Which operators carry a lower bound: one Ge–C σ bond and two Ge–H σ bonds of methylgermane

Methylgermane (CH₆Ge, SMILES C[GeH3]). Bond lengths in Å: C–Ge 1.96; Ge–H6, Ge–H7 1.49. We keep 6 electrons in 6 localized RHF/def2-SVP orbitals, and freeze the other 38. Filled in the mean field: 1 = σ(C–Ge), 2 = σ(Ge–H6), 3 = σ(Ge–H7). Empty: 4 = σ*(C–Ge), 5 = σ*(Ge–H6), 6 = σ*(Ge–H7).

Let a_p and b_p remove an up and a down electron from orbital p, and E_pq = a_p†a_q + b_p†b_q. Then H = Σ h_pq E_pq + ½ Σ (pq|rs) (E_pq E_rs − δ_qr E_ps) is defined by these rounded integrals, with h_pq = h_qp and (pq|rs) = (qp|rs) = (rs|pq). Any others are set to zero. That can drop small repulsion integrals, apart from their mean field, which we add to h. With that and the rounding, this H is only a model of the active space. Energies are in millihartree.
h11 = −2191, h22 = −2178, h33 = −2178, h44 = −1549, h55 = −1553, h66 = −1554, h12 = −64, h13 = −64, h14 = 100, h15 = −55, h16 = −55, h23 = −71, h24 = 60, h25 = −71, h26 = −67, h34 = 60, h35 = −67, h36 = −71, h45 = 42, h46 = 42, h56 = −59
(11|11) = 575, (11|22) = 262, (11|33) = 262, (11|44) = 459, (11|55) = 286, (11|66) = 286, (22|22) = 577, (22|33) = 266, (22|44) = 282, (22|55) = 482, (22|66) = 289, (33|33) = 577, (33|44) = 282, (33|55) = 289, (33|66) = 482, (44|44) = 415, (44|55) = 295, (44|66) = 295, (55|55) = 448, (55|66) = 302, (66|66) = 448
(14|14) = 104, (15|15) = 13, (16|16) = 13, (24|24) = 15, (25|25) = 112, (26|26) = 16, (34|34) = 15, (35|35) = 16, (36|36) = 112, (45|45) = 19, (46|46) = 19, (56|56) = 19
(11|14) = 75, (11|24) = −30, (11|25) = 40, (11|34) = −30, (11|36) = 40, (11|45) = −28, (11|46) = −28, (11|56) = −15, (22|14) = −44, (22|15) = 33, (22|25) = −89, (22|35) = 33, (22|36) = 40, (22|45) = −15, (22|46) = 18, (22|56) = 23, (33|14) = −44, (33|16) = 33, (33|25) = 40, (33|26) = 33, (33|36) = −89, (33|45) = 18, (33|46) = −15, (33|56) = 23, (44|14) = 51, (44|24) = −16, (44|25) = 36, (44|34) = −16, (44|36) = 36, (44|45) = −15, (44|46) = −15, (55|14) = −41, (55|15) = 21, (55|25) = −67, (55|35) = 21, (55|36) = 38, (55|56) = 13, (66|14) = −40, (66|16) = 21, (66|25) = 38, (66|26) = 21, (66|36) = −67, (66|56) = 13
(12|25) = 10, (13|36) = 10, (14|15) = −13, (14|16) = −13, (15|45) = −11, (16|46) = −11, (24|45) = 14, (26|56) = 13, (34|46) = 14, (35|56) = 13

E₀ is the lowest energy of this finite-basis H for 6 electrons with total spin 0. ⟨H⟩ is linear in the moments γ_pq = ⟨E_pq⟩ and Γ(pq|rs) = ⟨E_pq E_rs⟩ − δ_qr γ_ps, the spin-free one- and two-electron reduced density matrices (RDMs). As H is real, we can take the state to be real, with γ_pq = γ_qp and Γ(pq|rs) = Γ(rs|pq) = Γ(qp|sr). Minimizing ⟨H⟩ over all values of the moments that meet a chosen set of necessary conditions is a semidefinite program, and gives a lower bound (the variational 2-RDM method, or bootstrap).

Our operators are the excitations E_pq, the triplet excitations M_pq = √6 b_p†a_q, the singlet pairs S_pq = b_q a_p + b_p a_q, the triplet pairs T_pq = √6 a_q a_p, the hole pairs S† and T†, and c_p = √2 a_p and c†. The square roots only clear fractions. Averaging a state over all directions of its spin leaves γ and Γ unchanged, so we always do so, for trial states too. Then γ and Γ determine the averages of our operators' products. Normal ordering gives
⟨E_pq†E_rs⟩ = δ_pr γ_qs + Γ(qp|rs)
⟨M_pq†M_rs⟩ = 3δ_pr γ_qs − Γ(qp|rs) − 2Γ(qs|rp)
⟨S_pq†S_rs⟩ = Γ(pr|qs) + Γ(ps|qr)
For holes, add 2δ_pq w_rs + 2δ_rs w_pq − δ_ps w_rq − δ_rq w_ps to each Γ(pq|rs), where w = δ − γ.

The N-representability conditions that we impose are:
- Sum rules, two for the number of electrons and one for the total spin: Σ γ_pp = 6, Σ_r Γ(pq|rr) = 5γ_pq and Σ_r Γ(pr|rq) = −γ_pq.
- Box bounds: 0 ≤ γ_pp ≤ 2, 0 ≤ Γ(pp|qq) ≤ 4, and any other γ is within ±1 and Γ within ±2.
- ⟨A†A⟩ ≥ 0 for each single operator A above.
- The square O†O has ⟨O†O⟩ ≥ 0 for every real combination O of the operators in a chosen basis, so that their moment matrix ⟨A†B⟩ is positive semidefinite. It has a block for each type of operator, and the constant 1 counts as type E. Complete blocks give the P (S, T), Q (S†, T†) and G (E, M) conditions.

This H is small enough to diagonalize, so we do that first. To make a trial state, we take the main kets of the exact lowest state, and optimize and round their amplitudes. This trial state, which we don't normalize, gives an upper bound. In its kets, pq creates the singlet pair a_p†b_q† + a_q†b_p†, and pp creates a_p†b_p†.
ψ = 500|11 22 33⟩ − 45|11 22 66⟩ − 45|11 33 55⟩ − 43|22 33 44⟩ + 5|22 33 45⟩ + 5|22 33 46⟩ − 4|11 22 44⟩ − 4|11 22 55⟩ − 4|11 33 44⟩ − 4|11 33 66⟩ + 4|11 55 66⟩ + 4|22 44 66⟩ + 4|33 44 55⟩ − 3|11 23 55⟩ − 3|11 23 66⟩ − 3|22 33 55⟩ − 3|22 33 66⟩ − 2|12 33 44⟩ − 2|12 33 55⟩ − 2|13 22 44⟩ − 2|13 22 66⟩
Its energy is U ≈ −8235.257, and its correlation energy, counted from its first ket, is 30. The orbitals hold 1.98, 1.98, 1.98, 0.02, 0.02 and 0.02 electrons. By the gap we mean U minus the lower bound, and by a gain or loss a rise or fall of the lower bound. We also use E₀ to judge our progress and decide when to stop.

We start with all 157 operators in the basis. The bound is then −8237.120, and the gap is 1.863. Adding the T1 and T2 conditions as well, ⟨O†O + OO†⟩ ≥ 0 for every cubic O, would leave 0.207. The question is which of our operators the bound needs, if we let the gap grow to a limit of about 9.5. Choices are made before rounding, and ties or very near ties are broken arbitrarily. Gains, losses and computed bounds follow from the rounded gaps, so a very small gain or loss shows as zero. Moments, matrix entries, weights and other diagnostics are each rounded from unrounded values, so they can disagree in the last digits, or show as zero when small. Numbers are computed in floating point unless they are called proved. Proved bounds are rounded outwards, and the windows between them come from the printed numbers, as do percentages. By the minimizer we mean the optimal moments, taken near their analytic centre if they aren't unique.

Leaving aside the smallest blocks:
block | operators | gap without it | gap with no other block
E | 37 | 3.13 | 44.4
M | 36 | 3.18 | 625
S | 21 | 2.966 | 2249
S† | 21 | 2.841 | 1924
T | 15 | 1.865 | 6989
T† | 15 | 1.876 | 6849

The dual solution is a certificate: it writes ⟨H⟩ as the bound plus nonnegative terms, such as weighted squares. A term's slack is its value in ψ, so the slacks add up to the gap and show where the bound, or ψ, falls short. In a tight certificate, an operator's square can therefore have a large weight only if the operator nearly annihilates ψ. A certificate's split into squares isn't unique, so squares that we quote in different places can come from different splits.

These are some of the certificate's main squares:
weight | operator | slack
177 | S33† − 0.14 S36† + 0.09 S66† + 0.03 S13† + … | 0.08
177 | S22† − 0.14 S25† + 0.09 S55† + 0.03 S12† + … | 0.08
152 | S11† + 0.14 S14† + 0.09 S44† + … | 0.07
144 | E22 + 0.89 E55 + 0.33 E33 − 2.46 + … | 0.28
128 | E33 + 0.88 E66 + 0.18 E26 − 1.84 + … | 0.30
114 | E14 − 0.17 E16 − 0.16 E15 + 0.09 E41 + … | 0.06
53 | S55 − 0.69 S25 + 0.13 S66 + 0.12 S44 + … | 0.05
52 | S66 − 0.72 S36 + 0.21 S25 + 0.11 S44 + … | 0.05
To see why S33† and S66† go together, note that S33†|11 22 66⟩ = S66†|11 22 33⟩. These kets have amplitudes −45 and 500 in ψ, so they cancel in S33† + 0.09 S66†. Its square averages to 0.00052 in ψ, against 0.033 for S33† alone.
Note that S22†|11 33 55⟩ = S55†|11 22 33⟩. These kets have amplitudes −45 and 500 in ψ, so they cancel in S22† + 0.09 S55†. Its square averages to 0.00052 in ψ, against 0.033 for S22† alone.
Note that S11†|22 33 44⟩ = S44†|11 22 33⟩. These kets have amplitudes −43 and 500 in ψ, so they cancel in S11† + 0.086 S44†. Its square averages to 0.0019 in ψ, against 0.031 for S11† alone.

We first remove the whole of blocks T, T†, c and c†, which leaves a gap of 1.877. We then try removing each operator in turn, and drop E42, E44, E53, E62, M11, M42, M43, S15, S16, S26† and S35†, which add little. That leaves a gap of 1.922. From here we remove one operator at a time. Removing an operator is like adding an infinite ε to its diagonal entry in the moment matrix. As ε grows, the bound falls at the rate Z, the operator's diagonal entry in the certificate's Gram matrix. But Z shrinks as other operators take over, at first over the range r = −Z/(dZ/dε). So Zr is a rough guide to the loss. It is usually too low, and far too low if the others can't take over fully. One extra solve gives Z and r for every operator, from the interior-point solver's Hessian on the central path at a barrier weight of gap/200. The first time, we try every removal by solving again. After that we try the four with the least Zr, five at random, and those that lost least when last tried. We take the one that loses least, and the tables show it with a random sample of the others that we tried.

Next we remove these, with the gap after each: E43 → 1.928; S34 → 1.934; S24 → 1.940; S26 → 1.955; S35 → 1.969; S23† → 1.983; S12 → 2.001; S13 → 2.017; S24† → 2.036; S34† → 2.047; M56 → 2.065; M65 → 2.077; S15† → 2.095; S23 → 2.104; S16† → 2.123; S14† → 2.142.

With 88 operators left, the gap is 2.142. We try 16 removals, and show 5.
operator | Z | r | Zr | loss
M16 | 1.9 | 0.017 | 0.032 | 0.049
M26 | 1.5 | 0.016 | 0.024 | 0.054
S13† | 2.3 | 0.0075 | 0.017 | 0.021
S36† | 25 | 0.0013 | 0.033 | 0.038
S44† | 1.5 | 0.79 | 1.2 | 0.88
We remove S13†, which puts a singlet pair into σ(C–Ge) and σ(Ge–H7).
The new minimizer has Γ(15|32) = −0.004 (0.000 in ψ; coefficient 0 in ⟨H⟩) and Γ(12|35) = −0.0030 (0.0000 in ψ; coefficient 0 in ⟨H⟩). For A = S25† and B = S13†,
⟨A†A⟩ = 2 − γ22 − γ55 + Γ(22|55) + Γ(25|52) = 0.0006
⟨A†B⟩ = Γ(12|35) + Γ(15|32) = −0.0066, ⟨B†B⟩ = 2 − γ11 − γ33 + Γ(11|33) + Γ(13|31) = 0.007
So O = A + 0.6B has ⟨O†O⟩ = −0.0048, against 0.00044 in ψ.

With 87 operators left, the gap is 2.163. We try 11 removals, and show 9.
operator | Z | r | Zr | loss
E24 | 8.3 | 0.0083 | 0.069 | 0.269
E52 | 0.87 | 0.12 | 0.10 | 0.189
M25 | 31 | 0.0031 | 0.10 | 0.164
M35 | 1.8 | 0.016 | 0.029 | 0.058
M53 | 0.0040 | 5.5 | 0.022 | 0.035
M62 | 0.0037 | 5.4 | 0.020 | 0.036
S14 | 19 | 0.0012 | 0.023 | 0.205
S12† | 2.3 | 0.0074 | 0.017 | 0.022
S46† | 0.13 | 2.3 | 0.30 | 0.339
We remove S12†, which puts a singlet pair into σ(C–Ge) and σ(Ge–H6).
The new minimizer has Γ(16|23) = −0.0033 (0.0000 in ψ; coefficient 0 in ⟨H⟩) and Γ(13|26) = −0.0031 (0.0000 in ψ; coefficient 0 in ⟨H⟩). For A = S36† and B = S12†,
⟨A†A⟩ = 2 − γ33 − γ66 + Γ(33|66) + Γ(36|63) = 0.0006
⟨A†B⟩ = Γ(13|26) + Γ(16|23) = −0.0063, ⟨B†B⟩ = 2 − γ11 − γ22 + Γ(11|22) + Γ(12|21) = 0.007
So O = A + 0.6B has ⟨O†O⟩ = −0.0044, against 0.00044 in ψ.

Next we remove these, with the gap after each: S36† → 2.205; S25† → 2.226; S56† → 2.257; M45 → 2.296; M46 → 2.324; M54 → 2.362; M64 → 2.381; M62 → 2.419; M53 → 2.451; M16 → 2.499; M15 → 2.536.

With 75 operators left, the gap is 2.536. We try 14 removals, and show 6.
operator | Z | r | Zr | loss
E31 | 4.4 | 0.013 | 0.057 | 0.135
E51 | 0.039 | 1.1 | 0.043 | 0.052
M26 | 1.8 | 0.021 | 0.038 | 0.077
M34 | 1.5 | 0.021 | 0.032 | 0.090
M35 | 1.8 | 0.021 | 0.038 | 0.078
S33 | 0.49 | 0.50 | 0.25 | 0.49
We remove E51, which moves an electron from σ(C–Ge) to σ*(Ge–H6).

With 74 operators left, the gap is 2.588. We try 14 removals, and show 7.
operator | Z | r | Zr | loss
E31 | 4.0 | 0.014 | 0.056 | 0.140
E32 | 6.5 | 0.0095 | 0.062 | 0.078
E61 | 0.031 | 1.1 | 0.034 | 0.042
M34 | 1.6 | 0.021 | 0.034 | 0.089
M35 | 1.8 | 0.022 | 0.040 | 0.087
M61 | 0.012 | 3.8 | 0.046 | 0.089
S66† | 1.4 | 0.83 | 1.2 | 1.23
We remove E61, which moves an electron from σ(C–Ge) to σ*(Ge–H7).

Next we remove these, with the gap after each: E32 → 2.705; M34 → 2.790; M35 → 2.862.

With 70 operators left, the gap is 2.862. We try 7 removals.
operator | Z | r | Zr | loss
E12 | 4.4 | 0.012 | 0.053 | 0.089
E23 | 3.1 | 0.014 | 0.043 | 0.126
E54 | 12 | 0.011 | 0.13 | 0.27
M24 | 1.8 | 0.022 | 0.040 | 0.081
M26 | 2.2 | 0.019 | 0.042 | 0.104
S14 | 44 | 0.0022 | 0.10 | 0.30
S56 | 15 | 0.015 | 0.23 | 0.43
We remove M24, which moves an electron from σ*(C–Ge) to σ(Ge–H6) and flips its spin.
The new minimizer has Γ(23|36) = −0.031 (0.000 in ψ; coefficient 0 in ⟨H⟩) and Γ(14|23) = −0.012 (0.000 in ψ; coefficient 0 in ⟨H⟩). For A = M24, B = M33, C = M26 and D = M31,
⟨A†A⟩ = 3γ44 − 2Γ(22|44) − Γ(24|42) = 0.021
⟨A†B⟩ = −2Γ(23|34) − Γ(24|33) = −0.011, ⟨B†B⟩ = 3γ33 − 3Γ(33|33) = 0.002
⟨A†C⟩ = 3γ46 − 2Γ(22|46) − Γ(24|62) = 0.014, ⟨B†C⟩ = −2Γ(23|36) − Γ(26|33) = −0.002, ⟨C†C⟩ = 3γ66 − 2Γ(22|66) − Γ(26|62) = 0.020
⟨A†D⟩ = −Γ(13|24) − 2Γ(14|23) = 0.021, ⟨B†D⟩ = 3γ13 − 3Γ(13|33) = 0.004, ⟨C†D⟩ = −Γ(13|26) − 2Γ(16|23) = −0.017, ⟨D†D⟩ = 3γ11 − 2Γ(11|33) − Γ(13|31) = 0.040
So O = A + 0.8B − 0.7C − 0.7D has ⟨O†O⟩ = −0.034, against 0.023 in ψ.

Next we remove M26, which leaves a gap of 3.02.

With 68 operators left, the gap is 3.02. We try 11 removals, and show 8.
operator | Z | r | Zr | loss
E13 | 6.3 | 0.012 | 0.076 | 0.15
E21 | 5.0 | 0.014 | 0.070 | 0.16
E23 | 2.8 | 0.016 | 0.045 | 0.10
E25 | 117 | 0.0023 | 0.27 | 0.55
E31 | 5.5 | 0.013 | 0.072 | 0.14
E46 | 11 | 0.011 | 0.12 | 0.12
M61 | 0.014 | 4.9 | 0.069 | 0.20
M63 | 0.26 | 0.56 | 0.15 | 0.35
We remove E23, which moves an electron from σ(Ge–H7) to σ(Ge–H6). That makes the constant matter more: its loss rises from 10.36 to 29.8.
The new minimizer has Γ(15|32) = 0.018 (0.000 in ψ; coefficient 0 in ⟨H⟩). For A = E15, B = E23 and C = E24,
⟨A†A⟩ = γ55 + Γ(15|51) = 0.007
⟨A†B⟩ = Γ(15|32) = 0.018, ⟨B†B⟩ = γ33 + Γ(23|32) = 0.015
⟨A†C⟩ = Γ(15|42) = −0.004, ⟨B†C⟩ = γ34 + Γ(23|42) = 0.006, ⟨C†C⟩ = γ44 + Γ(24|42) = 0.007
So O = A − 0.8B + 0.5C has ⟨O†O⟩ = −0.019, against 0.011 in ψ.

Next we remove E21, which leaves a gap of 3.26.

With 66 operators left, the gap is 3.26. We try 18 removals, and show 6.
operator | Z | r | Zr | loss
E13 | 7.3 | 0.016 | 0.12 | 0.64
E46 | 11 | 0.013 | 0.14 | 0.15
E52 | 1.1 | 0.22 | 0.24 | 0.33
E63 | 1.1 | 0.18 | 0.20 | 0.35
M51 | 0.015 | 5.5 | 0.083 | 0.24
M52 | 0.27 | 0.81 | 0.22 | 0.52
We remove E46, which moves an electron from σ*(Ge–H7) to σ*(C–Ge). That makes E11 matter more: its loss rises from 0.50 to 0.80.
The new minimizer has Γ(25|64) = 0.019 (0.000 in ψ; coefficient 0 in ⟨H⟩), γ22 = 1.98, γ55 = 0.021, γ66 = 0.020, Γ(25|25) = −0.189, Γ(25|46) = 0.00, Γ(25|52) = −0.001 and Γ(46|64) = −0.008. For O = E25 − 0.8 E46 + 0.1 E52,
⟨O†O⟩ = [γ55 + Γ(25|52)] + 0.64[γ66 + Γ(46|64)] + 0.01[γ22 + Γ(25|52)] − 1.6Γ(25|64) + 0.2Γ(25|25) − 0.16Γ(25|46) = 0.020 + 0.008 + 0.020 − 0.030 − 0.038 + 0.000 = −0.020, against 0.011 in ψ.

With 65 operators left, the gap is 3.41. We try 9 removals, and show 6.
operator | Z | r | Zr | loss
E13 | 7.6 | 0.017 | 0.13 | 0.66
E25 | 109 | 0.0032 | 0.35 | 0.69
E31 | 5.6 | 0.014 | 0.078 | 0.46
E45 | 4.5 | 0.014 | 0.063 | 0.16
M51 | 0.016 | 5.1 | 0.082 | 0.24
M61 | 0.016 | 5.5 | 0.088 | 0.23
We remove E45, which moves an electron from σ*(Ge–H6) to σ*(C–Ge).
The new minimizer has Γ(14|54) = −0.083 (0.00 in ψ; coefficient 0 in ⟨H⟩), γ44 = 0.02, γ55 = 0.02, Γ(14|41) = 0.00 and Γ(45|54) = 0.00. For O = E14 + E45,
⟨O†O⟩ = [γ44 + Γ(14|41)] + [γ55 + Γ(45|54)] + 2Γ(14|54) = 0.020 + 0.020 − 0.166 = −0.126, against 0.032 in ψ.

With 64 operators left, the gap is 3.57. We try 16 removals, and show 8.
operator | Z | r | Zr | loss
E54 | 20 | 0.053 | 1.1 | 184.6
E56 | 17 | 0.028 | 0.48 | 1.25
E65 | 16 | 0.030 | 0.48 | 1.13
M22 | 162 | 0.035 | 5.7 | 3.12
M44 | 89 | 0.0065 | 0.58 | 0.74
M55 | 96 | 0.023 | 2.2 | 1.66
M61 | 0.016 | 5.6 | 0.090 | 0.24
S14 | 43 | 0.0029 | 0.12 | 0.31
We remove M61, which moves an electron from σ(C–Ge) to σ*(Ge–H7) and flips its spin.
The new minimizer has γ16 = −0.08 (0.00 in ψ; coefficient −110 in ⟨H⟩) and Γ(66|66) = 0.020 (0.016 in ψ). For A = M66 and B = M61,
⟨A†A⟩ = 3γ66 − 3Γ(66|66) = 0.001
⟨A†B⟩ = 3γ16 − 3Γ(16|66) = −0.24, ⟨B†B⟩ = 3γ11 − 2Γ(11|66) − Γ(16|61) = 5.90
So O = A + 0.04B has ⟨O†O⟩ = −0.0088, against 0.010 in ψ.

With 63 operators left, the gap is 3.81. We try 18 removals, and show 9.
operator | Z | r | Zr | loss
E52 | 1.1 | 0.24 | 0.26 | 0.37
E63 | 1.3 | 0.23 | 0.30 | 0.43
E64 | 18 | 0.058 | 1.0 | 184.8
M12 | 4.4 | 0.093 | 0.41 | 2.32
M51 | 0.014 | 5.7 | 0.080 | 0.23
M63 | 0.24 | 0.66 | 0.16 | 0.30
S11 | 0.30 | 0.95 | 0.29 | 0.46
S14 | 45 | 0.0031 | 0.14 | 0.30
S36 | 51 | 0.0029 | 0.15 | 56.2
We remove M51, which moves an electron from σ(C–Ge) to σ*(Ge–H6) and flips its spin.
The new minimizer has γ15 = −0.08 (0.00 in ψ; coefficient −110 in ⟨H⟩) and Γ(55|55) = 0.020 (0.016 in ψ). For A = M55 and B = M51,
⟨A†A⟩ = 3γ55 − 3Γ(55|55) = 0.001
⟨A†B⟩ = 3γ15 − 3Γ(15|55) = −0.22, ⟨B†B⟩ = 3γ11 − 2Γ(11|55) − Γ(15|51) = 5.89
So O = A + 0.04B has ⟨O†O⟩ = −0.0072, against 0.010 in ψ.

Next we remove these, with the gap after each: S14 → 4.33; M63 → 4.56; E52 → 4.95.

With 59 operators left, the gap is 4.95. We try 10 removals, and show 8.
operator | Z | r | Zr | loss
E11 | 7.5 | 0.049 | 0.37 | 0.86
E12 | 6.8 | 0.019 | 0.13 | 0.48
E13 | 8.0 | 0.017 | 0.14 | 0.84
E25 | 7.2 | 0.020 | 0.14 | 0.38
M12 | 6.5 | 0.11 | 0.72 | 2.28
M52 | 0.40 | 1.5 | 0.60 | 1.75
S11 | 0.21 | 0.82 | 0.17 | 0.40
S46 | 10 | 0.033 | 0.33 | 0.91
We remove E25, which moves an electron from σ*(Ge–H6) to σ(Ge–H6). That makes E11 matter more: its loss rises from 0.86 to 1.30.
The new minimizer has Γ(25|62) = −0.027 (0.000 in ψ; coefficient 0 in ⟨H⟩) and Γ(24|52) = −0.011 (0.002 in ψ; coefficient 0 in ⟨H⟩). For A = E25, B = E26 and C = E24,
⟨A†A⟩ = γ55 + Γ(25|52) = 0.020
⟨A†B⟩ = γ56 + Γ(25|62) = −0.027, ⟨B†B⟩ = γ66 + Γ(26|62) = 0.011
⟨A†C⟩ = γ45 + Γ(24|52) = −0.023, ⟨B†C⟩ = γ46 + Γ(24|62) = −0.004, ⟨C†C⟩ = γ44 + Γ(24|42) = 0.01
So O = A + 0.9B + 0.8C has ⟨O†O⟩ = −0.056, against 0.017 in ψ.

Next we remove these, with the gap after each: E12 → 5.69; S11 → 6.12; M41 → 6.40; M36 → 6.71; M31 → 7.36.

With 53 operators left, the gap is 7.36. We try 9 removals, and show 7.
operator | Z | r | Zr | loss
M13 | 2.2 | 0.11 | 0.24 | 0.22
M14 | 3.0 | 0.13 | 0.39 | 44.8
M32 | 8.8 | 0.11 | 1.0 | 141.9
M52 | 0.37 | 2.2 | 0.81 | 1.80
M55 | 68 | 0.041 | 2.8 | 1.74
S33 | 0.61 | 1.5 | 0.92 | 0.91
S55† | 2.2 | 3.0 | 6.6 | 30.3
We remove M13, which moves an electron from σ(Ge–H7) to σ(C–Ge) and flips its spin.
The new minimizer has Γ(12|23) = −0.04 (0.00 in ψ; coefficient 0 in ⟨H⟩) and Γ(12|33) = 0.032 (0.003 in ψ; coefficient 0 in ⟨H⟩). For A = M22, B = M13 and C = M23,
⟨A†A⟩ = 3γ22 − 3Γ(22|22) = 0.007
⟨A†B⟩ = −2Γ(12|23) − Γ(13|22) = 0.044, ⟨B†B⟩ = 3γ33 − 2Γ(11|33) − Γ(13|31) = 0.09
⟨A†C⟩ = 3γ23 − 3Γ(22|23) = 0.012, ⟨B†C⟩ = −2Γ(12|33) − Γ(13|32) = −0.052, ⟨C†C⟩ = 3γ33 − 2Γ(22|33) − Γ(23|32) = 0.04
So O = A − 0.7B − 0.7C has ⟨O†O⟩ = −0.059, against 0.038 in ψ.

Next we remove these, with the gap after each: S45 → 8.50; S56 → 9.25; S46 → 9.39.

Every removal that we try now would take the gap past our limit, so we stop. A check of all the removals shows that the cheapest, of S33, would raise it to 10.44. We end with these 49 operators, for which the bound is −8244.65 and the gap is 9.39:
Block E: all but E12, E21, E23, E25, E32, E42, E43, E44, E45, E46, E51, E52, E53, E61 and E62
Block M: M12, M14, M21, M22, M23, M25, M32, M33, M44, M52, M55, M66
Block S: S22, S25, S33, S36, S44, S55, S66
Block S†: S11†, S22†, S33†, S44†, S45†, S46†, S55†, S66†

Losses don't add. Two operators that can stand in for each other lose more together than the sum, and two that need each other lose less. We try a random 40 of the 628 pairs that share an orbital or a block. These are the three that lose most relative to the sum, the two that lose least, and two more at random:
A | B | without A | without B | without both
E13 | E31 | 7.55 | 10.08 | 85.1
E24 | E55 | 200.4 | 328 | 459
E31 | E63 | 10.08 | 6.24 | 51.0
E54 | S55 | 370 | 30.5 | 400
E54 | S46† | 370 | 2.76 | 372
E56 | S55 | 38.1 | 30.5 | 131.1
M12 | M22 | 131.8 | 301 | 307

The sum-of-squares certificate for the conditions that we chose, rounded to rational numbers and verified in exact arithmetic, proves E₀ ≥ −8244.65. These are some of its main squares:
weight | operator | slack
245 | E33 + 0.79 E66 − 0.46 E36 − 2.34 + … | 1.0
189 | E36 − 0.22 E14 + 0.19 E22 − 0.29 + … | 0.2
181 | S22† + 0.1 S55† − 0.03 S33† + … | 0.4
139 | E22 + 0.77 E55 − 0.4 E14 − 1.66 + … | 0.9
119 | S11† + 0.12 S44† + 0.12 S33† − 0.04 S45† + … | 1.2
102 | S33† + 0.1 S66† + 0.03 S55† + … | 0.3
The sum E33 + E66 counts the electrons in σ(Ge–H7) and σ*(Ge–H7) together, and that number fluctuates much less than its parts: its variance is 0.0013 in ψ, against 0.033 for E33 alone.

With the trial state, we have proved −8244.65 ≤ E₀ ≤ −8235.25, a window of 9.40, or 31% of ψ's correlation energy. Our earlier diagonalization gave E₀ ≈ −8235.46, so the lower bound is off by 9.19 and the upper by 0.21.